Six electrons in a two-dimensional parabolic dot

N = 6 electrons have H = Σ½(pᵢ² + rᵢ²) + ΣV(rᵢⱼ) on ℝ², in oscillator units, with V = 10/r for each of 15 pair distances r. The ratio of the oscillator length to the effective Bohr radius is thus 10. E is the ground-state energy.

Bounds are rounded outwards (lower ones down, upper ones up), and the constants in the Onsager bound in the safe direction; a tiny safety margin can shift even round values. Gaps come from the printed numbers.

Filling shells gives 2 × 1 + 4 × 2 = 10 for V = 0, of which 9 is internal. Keeping fractions x of the internal kinetic energy and y of the trap leaves 9√(xy).

Tangent: convexity in r² gives 1/r ≥ 3/(2 × 4) − r²/(2 × 4³). Over 15 pairs that uses 6 × 10/4³ = 0.93750 of the trap, so E ≥ 1 + 9√0.06250 + 225/4, at least 59.50.

Pairs: give them 0.9 of the kinetic energy and 0.99 of the trap, as 1.8p²/6 + 0.99r²/12 + 10/r each. Its levels are certified to be at least 4.0900 if even and 4.1101 if odd, and the Young diagram [2³] allows the most even pairs, (15 − 3)/2 = 6. So E ≥ 1 + 9√(0.1 × 0.01) + 6 × 4.0900 + 9 × 4.1101 ≥ 62.81. Giving them everything, as Hall and Post do, yields 62.98, which is better.

Onsager: centre a countercharge 6 on the centre of mass, ρ = 0, with surface density ∝ √(5.35² − ρ²). In the plane its potential is at least 4.5π(1 − ρ²/57.245)/5.35, and its self-energy is 10.8π/5.35. Spreading each electron on a sphere of radius 5.35/√18 costs at most √18/5.35. As field energy is positive, ΣV + 0.9232112 × ½Σρᵢ² ≥ 10 × (9.51285 − 4.75811) up to rounding, so E ≥ 1 + 9√0.0767888 + 47.54740, at least 51.04.

From above, take the closed-shell determinant at internal frequency Ω. By relative quanta q, with 1/r in units of √(πΩ/2):
q | pairs | ⟨1/r⟩ | product
0 | 9/2 | 1 | 4.500
1 | 9 | 1/2 | 4.500
2 | 3/2 | 1/2 | 0.750
The sum is 9.750, so the energy is 1 + 4.5(Ω + 1/Ω) + 122.198√Ω, and Ω = 0.17 gives E ≤ 78.62.

Relative to the shift 78.62 − 10, the gaps are 28% for the tangent, 23% for pairs and 40% for Onsager, so 62.98 ≤ E ≤ 78.62.

For other N:
N | free | tangent point | tangent bound | radius | Onsager | Ω | upper
3 | 4 | 3.2 | 15.93 | 4.45 | 10.70 | 0.22 | 21.38
5 | 8 | 3.75 | 42.59 | 5.05 | 34.68 | 0.19 | 56.28
7 | 13 | 4.2 | 78.81 | 5.6 | 70.37 | 0.17 | 104.17
12 | 28 | 5 | 204.39 | 6.65 | 204.15 | 0.15 | 270.28